A one-dimensional cluster A₂B₂C with contact forces

The real line holds two bosons A of mass 4, two bosons B of mass 5 and one particle C of mass 4. H = Σpᵢ²/2mᵢ + Σgᵢⱼδ(xᵢ − xⱼ) over ten pairs (ħ = 1), where g(AA) = 2, g(AB) = −4, g(AC) = −2, g(BB) = −1 and g(BC) = −1. Is A₂B₂C stable, and where is the bottom E of its spectrum?

Decimal bounds, including those on the margin of stability, are rounded outwards (lower ones down, upper ones up). Percentages come from the printed bounds.

A pair of reduced mass μ has the cusp exp(−κ|x|), with κ = −μg: κ(AA) = −2 × 2 = −4, κ(AB) = 4 × 20/9 = 80/9, κ(AC) = 2 × 2 = 4, κ(BB) = 1 × 5/2 = 5/2 and κ(BC) = 1 × 20/9 = 20/9. So AB is bound at −½ × 80/9 × 4 = −160/9, AC is bound at −½ × 4 × 2 = −4, B₂ is bound at −½ × 5/2 × 1 = −5/4 and BC is bound at −½ × 20/9 × 1 = −10/9.

Hall–Post: the internal kinetic energy is the sum of the pairs' relative ones with weights (mᵢ + mⱼ)/22, and each weight divides that pair's energy. Dropping the AA repulsion leaves E ≥ −4 × (160/9)/(9/22) − 2 × 4/(4/11) − (5/4)/(5/11) − 2 × (10/9)/(9/22) = −22033/108 ≥ −204.0093.

Barta: E is at least the least Hψ/ψ of any positive ψ. The product ψ of the ten cusps cancels every δ, and decays in each gap at the rate a = Σκ of the pairs spanning it. With vᵢ = −∂ᵢ ln ψ/mᵢ, the 16 orderings up to reflection have
ordering | a | v | Hψ/ψ = −Σ½mv² | probability, rounded to sum to 1
AABBC | 160/9, 392/9, 61/2, 112/9 | −40/9, −58/9, 47/18, 65/18, 28/9 | −62069/324 | 0.0490
AABCB | 160/9, 392/9, 61/2, 45/2 | −40/9, −58/9, 47/18, 2, 9/2 | −64229/324 | 0.0271
AACBB | 160/9, 392/9, 40, 45/2 | −40/9, −58/9, 8/9, 7/2, 9/2 | −22183/108 | 0.0207
ABABC | 160/9, 45/2, 61/2, 112/9 | −40/9, −17/18, −2, 65/18, 28/9 | −3661/36 | 0.0949
ABACB | 160/9, 45/2, 61/2, 45/2 | −40/9, −17/18, −2, 2, 9/2 | −3901/36 | 0.0525
ABBAC | 160/9, 45/2, 200/9, 112/9 | −40/9, −17/18, 1/18, 22/9, 28/9 | −23669/324 | 0.1303
ABBCA | 160/9, 45/2, 200/9, 160/9 | −40/9, −17/18, 1/18, 10/9, 40/9 | −27125/324 | 0.0912
ABCAB | 160/9, 45/2, 45/2, 45/2 | −40/9, −17/18, 0, 0, 9/2 | −3325/36 | 0.0712
ABCBA | 160/9, 45/2, 45/2, 160/9 | −40/9, −17/18, 0, 17/18, 40/9 | −3005/36 | 0.0450
ACABB | 160/9, 200/9, 40, 45/2 | −40/9, −10/9, −40/9, 7/2, 9/2 | −17575/108 | 0.0405
ACBAB | 160/9, 200/9, 45/2, 45/2 | −40/9, −10/9, −1/18, 0, 9/2 | −30005/324 | 0.0721
BAABC | 45/2, 45/2, 61/2, 112/9 | −9/2, 0, −2, 65/18, 28/9 | −1327/12 | 0.0750
BAACB | 45/2, 45/2, 61/2, 45/2 | −9/2, 0, −2, 2, 9/2 | −469/4 | 0.0415
BABAC | 45/2, 45/2, 200/9, 112/9 | −9/2, 0, 1/18, 22/9, 28/9 | −26549/324 | 0.1030
BACAB | 45/2, 45/2, 45/2, 45/2 | −9/2, 0, 0, 0, 9/2 | −405/4 | 0.0281
BBAAC | 45/2, 40, 200/9, 112/9 | −9/2, −7/2, 40/9, 22/9, 28/9 | −16423/108 | 0.0579
The least value, in AACBB, proves E ≥ −22183/108 ≥ −205.3982. The probabilities go as 1/Πa, halved for ABCBA and BACAB with no separate mirror image, and averaging with their unrounded values gives E ≤ −108.3608.

The v need not be a gradient. Squaring ∂ᵢ + mᵢvᵢ proves E ≥ −max Σ½mv² whenever the separation speeds of two neighbours, before and after their exchange, add up to at least −2g: −4 for AA, 8 for AB, 4 for AC, 2 for BB and 2 for BC. The optimum rounds to this, with v reversed and negated in mirror images.
ordering | v | Σ½mv²
AABBC | −3.14, −5.14, 1.69, 2.69, 2.78 | 113.2457
AABCB | −3.06, −5.06, 1.66, 1.62, 3.53 | 113.22445
AACBB | −2.96, −4.96, 0.45, 2.49, 3.49 | 113.0819
ABABC | −4.94, −1.82, −0.65, 3.57, 3.43 | 113.32525
ABACB | −4.81, −1.85, −0.57, 2.23, 4.37 | 113.1663
ABBAC | −5.31, −1.27, −0.27, 3.51, 3.74 | 113.2221
ABBCA | −5.41, −0.82, 0.18, 1.23, 5 | 113.324
ABCAB | −5.01, −1.39, −0.19, 1.01, 4.74 | 113.31185
ABCBA | −5.22, −0.95, 0, 0.95, 5.22 | 113.5061
ACABB | −4, −1.55, −2.96, 2.9, 3.9 | 113.3782
ACBAB | −4.79, −1.57, −0.77, 1.37, 4.78 | 113.17505
BAABC | −4.72, 0.16, −1.84, 3.47, 3.22 | 113.35745
BAACB | −4.71, 0.33, −1.67, 1.96, 4.21 | 113.2493
BABAC | −5.01, −1.05, 0.35, 3.04, 3.82 | 112.9295
BACAB | −4.75, −0.37, 0, 0.37, 4.75 | 113.3601
BBAAC | −3.93, −2.93, 3.67, 1.67, 3.22 | 113.3269
In ABBAC, for instance, AB has 4.04 + 3.96 = 8 with BABAC, BB has 2 × 1 = 2, BA has 3.78 + 4.22 = 8 with ABABC and AC has 0.23 + 3.77 = 4 with ABBCA. Hence E ≥ −113.5061.

For an upper bound, let the rate in a gap depend freely on the two groups that it separates: a = 18.8 for A–AB₂C, 22.6 for B–A₂BC, 13.5 for C–A₂B₂, 39.2 for A₂–B₂C, 25.3 for AB–ABC, 24.5 for AC–AB₂, 37.5 for B₂–A₂C and 30.2 for BC–A₂B.
ordering | probability, rounded to sum to 1 | v | Σ½mv² | contacts Σga
AABBC | 0.0599 | −4.7, −5.1, 1.8, 3.34, 3.375 | 155.0 | 37.6 − 156.8 − 30.2 − 13.5 = −162.9
AABCB | 0.0358 | −4.7, −5.1, 1.8, 1.9, 4.52 | 162.6 | 37.6 − 156.8 − 30.2 − 22.6 = −172
AACBB | 0.0288 | −4.7, −5.1, 0.425, 2.98, 4.52 | 169.8 | 37.6 − 78.4 − 37.5 − 22.6 = −100.9
ABABC | 0.0928 | −4.7, −1.3, −1.225, 3.34, 3.375 | 102.1 | −75.2 − 101.2 − 120.8 − 13.5 = −310.7
ABACB | 0.0555 | −4.7, −1.3, −1.225, 1.9, 4.52 | 109.7 | −75.2 − 101.2 − 60.4 − 22.6 = −259.4
ABBAC | 0.1144 | −4.7, −1.3, 0.16, 2.75, 3.375 | 86.38 | −75.2 − 25.3 − 98 − 27 = −225.5
ABBCA | 0.0822 | −4.7, −1.3, 0.16, 1.425, 4.7 | 96.71 | −75.2 − 25.3 − 24.5 − 37.6 = −162.6
ABCAB | 0.0662 | −4.7, −1.3, 0, 0.675, 4.52 | 100.4 | −75.2 − 25.3 − 50.6 − 90.4 = −241.5
ABCBA | 0.0398 | −4.7, −1.3, 0, 1.3, 4.7 | 96.81 | −75.2 − 25.3 − 25.3 − 75.2 = −201
ACABB | 0.0461 | −4.7, −1.425, −3.25, 2.98, 4.52 | 142.6 | −37.6 − 49 − 150 − 22.6 = −259.2
ACBAB | 0.0683 | −4.7, −1.425, −0.16, 0.675, 4.52 | 100.3 | −37.6 − 24.5 − 101.2 − 90.4 = −253.7
BAABC | 0.0772 | −4.52, −0.675, −1.225, 3.34, 3.375 | 105.7 | −90.4 + 50.6 − 120.8 − 13.5 = −174.1
BAACB | 0.0461 | −4.52, −0.675, −1.225, 1.9, 4.52 | 113.3 | −90.4 + 50.6 − 60.4 − 22.6 = −122.8
BABAC | 0.0952 | −4.52, −0.675, 0.16, 2.75, 3.375 | 89.96 | −90.4 − 101.2 − 98 − 27 = −316.6
BACAB | 0.0275 | −4.52, −0.675, 0, 0.675, 4.52 | 104.0 | −90.4 − 50.6 − 50.6 − 90.4 = −282
BBAAC | 0.0642 | −4.52, −2.98, 3.25, 2.75, 3.375 | 132.3 | −22.6 − 150 + 49 − 27 = −150.6
The unrounded entries give E ≤ −110.5308, and sums of 3, 8 and 24 such functions, with identical particles told apart and then symmetrized, give −110.8060, −111.4795 and −111.6360 (2.2 s).

Against E ≤ −111.6360, relative gaps are 83% for Hall–Post, 84% for Barta and 1.4% for the unrounded v, whose bound is −113.2515 (40 ms). Dropping the AA repulsion lowers that to −127.952. Uncertified, the optimum's multipliers (and the trial state) give probability 0.097 (0.107) to ABBAC, 0.089 (0.095) to ABABC and 0.082 (0.093) to BABAC, the trial state's three likeliest orderings, while ⟨δ⟩ is 6.15 (6.73) for AA, 11.38 (11.23) for AB, 7.91 (7.92) for AC, 9.64 (9.79) for BB and 7.72 (7.84) for BC.

The same bound on the fragments gives thresholds of at least −84.4599 for C + A₂B₂, at least −60.0081 for A + AB₂C, at least −48.6489 for AC + AB₂, at least −48.4674 for B + A₂BC, at least −44.6963 for AB + ABC, at least −32.3309 for BC + A₂B, at least −8.3612 for B₂ + A₂C and at least −4.6286 for A₂ + B₂C. So A₂B₂C is stable, by at least 27.1761, or about 24% of |E|.